Free energy of the lattice gas with at most two particles to a bond on the Union Jack lattice

The infinite Union Jack lattice has sites A and B in each cell (x,y). The bonds are A–A(1,0), A–A(0,1), A–B, A–B(−1,0), A–B(0,−1), A–B(−1,−1) and their translates, where a bare letter means cell 0. Each site holds n = 0 to 2 particles, and cᵢⱼ is 1 if nᵢ + nⱼ > 2 and otherwise 0. The Boltzmann weight has a factor (1 − cᵢⱼ) for each bond and (1/2)^nᵢ for each site. Z sums these weights on a box of N sites with free boundaries. Bound p = lim (ln Z)/N, which is −βf per site.

Bounds are rounded outwards (lower ones down, upper ones up). Gaps and percentages come from the printed numbers.

Give the states 0, 1, 2 independent probabilities (2/3, 1/3, 0) on every site, which breaks no exclusion. By Gibbs–Bogoliubov, p is at least any state's entropy plus its mean log weight, here 0.6365 + (1/3) ln(1/2), so p ≥ 0.4054.

Order the sites by y, then x, then letter, and write the weight as a product of one factor W per site, which depends on that site and on a few earlier ones, its shield. Summing over the last site turns its W into a number R(shield), and so on backwards, so each site multiplies Z by between min R and max R. Moving a positive factor from some sites in one W to their translates in another leaves p unchanged, and can make R more even. Each site is numbered 0, and its shield 1, 2, … is the first k of its list, but always includes those before the semicolon, with which it interacts.
A: B(−1,0), A(−1,0), B(0,−1), A(0,−1), B(−1,−1); B(1,−1), A(1,−1), B(2,−1), B(−2,0)
B: A; B(−1,0), B(1,−1), A(1,−1), B(0,−1), B(2,−1), A(2,−1), B(−2,0), A(−1,0)
States that break an exclusion within the shield cannot occur, and are left out.

With nothing moved, only the sites that interact with site 0 matter.
A: With the exclusion already obeyed on 1–2, 3–4, 2–5 and 4–5, W = (1 − c₀₁)(1 − c₀₂)(1 − c₀₃)(1 − c₀₄)(1 − c₀₅) · (1/2)^n₀. The 70 sums run from R(00002) = 1 to R(00000) = 1 + 1/2 + 1/4 = 7/4.
B: W = (1 − c₀₁) · (1/2)^n₀, so R(0) = 1 + 1/2 + 1/4 = 7/4, R(1) = 1 + 1/2 = 3/2, R(2) = 1.
Hence 1 × 1 ≤ e^(2p) ≤ 7/4 × 7/4, and 0.000 ≤ p ≤ 0.560.

At k = 1, move factors from 2 of A to 0 of A; 4 of A to 0 of A; 1 of A to 0 of B; 3 of A to 0 of B; 5 of A to 0 of B and 1 of B to 0 of A.
A: With the exclusion already obeyed on 1–2, 3–4, 2–5 and 4–5, W = (1 − c₀₁)(1 − c₀₂)(1 − c₀₃)(1 − c₀₄)(1 − c₀₅) · (1/2)^n₀ · (46/47)^(2n₀² − n₁² − n₂² − n₃² − n₄² − n₅²) · (7/8)^(n₀²). The 70 sums run from R(00002) = 1.090 to R(11111) = 1.1135 + 0.4667 ≈ 1.580.
B: W = (1 − c₀₁) · (1/2)^n₀ · (46/47)^(3n₀²) · (8/7)^(n₁²), so R(0) = 1 + 0.469 + 0.193 = 1.662, R(1) = 1.143 + 0.536 = 1.679, R(2) = 1.706.
Hence, rounding outwards, 1.089 × 1.661 ≤ e^(2p) ≤ 1.581 × 1.706, and 0.296 ≤ p ≤ 0.497.

Next, arbitrary moved factors are optimized for each side separately, the lower one by a local search. The upper bound is then the Markov entropy decomposition, which replaces the entropy per site by that of a site given its shield. Gaps are relative to Δ ≈ 0.427, the midpoint of the best bounds.
k | shield states | p ≥ | p ≤ | gap/Δ | time
1 | 73 | 0.422 | 0.458 | 8.4% | 0.2 s
2 | 76 | 0.422 | 0.442 | 4.7% | 0.4 s
3 | 88 | 0.422 | 0.442 | 4.7% | 0.4 s
4 | 106 | 0.423 | 0.442 | 4.4% | 0.5 s
5 | 140 | 0.4251 | 0.4307 | 1.3% | 0.4 s
6 | 420 | 0.4261 | 0.4304 | 1.0% | 0.8 s
7 | 648 | 0.42672 | 0.42728 | 0.13% | 1 s
8 | 1,944 | 0.42674 | 0.42713 | 0.091% | 5 s
9 | 3,949 | 0.42689 | 0.42702 | 0.030% | 28 s

Adding A(1,−1) for A and A(2,−1) for B at k = 7 divides the gap by 7.7, while adding B(1,−1) for B at k = 3 doesn't change it to the digits shown. The Bethe approximation, 0.42717, lies 0.035% of Δ above the best upper bound. At k = 6, the upper bound is 0.560 with nothing moved, 0.4631 with one-site factors, 0.4348 with pairs, 0.4312 with triples, 0.4305 with four-site factors and 0.4304 with all.

The local distribution that attains the k = 9 upper bound has, uncertified, ⟨nᵢ⟩ = 0.340, against 0.333 in the product state. With the weight (1/2)^(nᵢ) changed to w^(nᵢ), the bounds on p are these.
w | product state ≥ | k = 6 ≥ | k = 6 ≤
1/5 | 0.182 | 0.1939 | 0.1957
1/3 | 0.287 | 0.3049 | 0.3083
2/5 | 0.336 | 0.3528 | 0.3593
1/2 | 0.405 | 0.4261 | 0.4304
3/5 | 0.470 | 0.4879 | 0.4960
2/3 | 0.510 | 0.5325 | 0.5371
4/5 | 0.587 | 0.6094 | 0.6140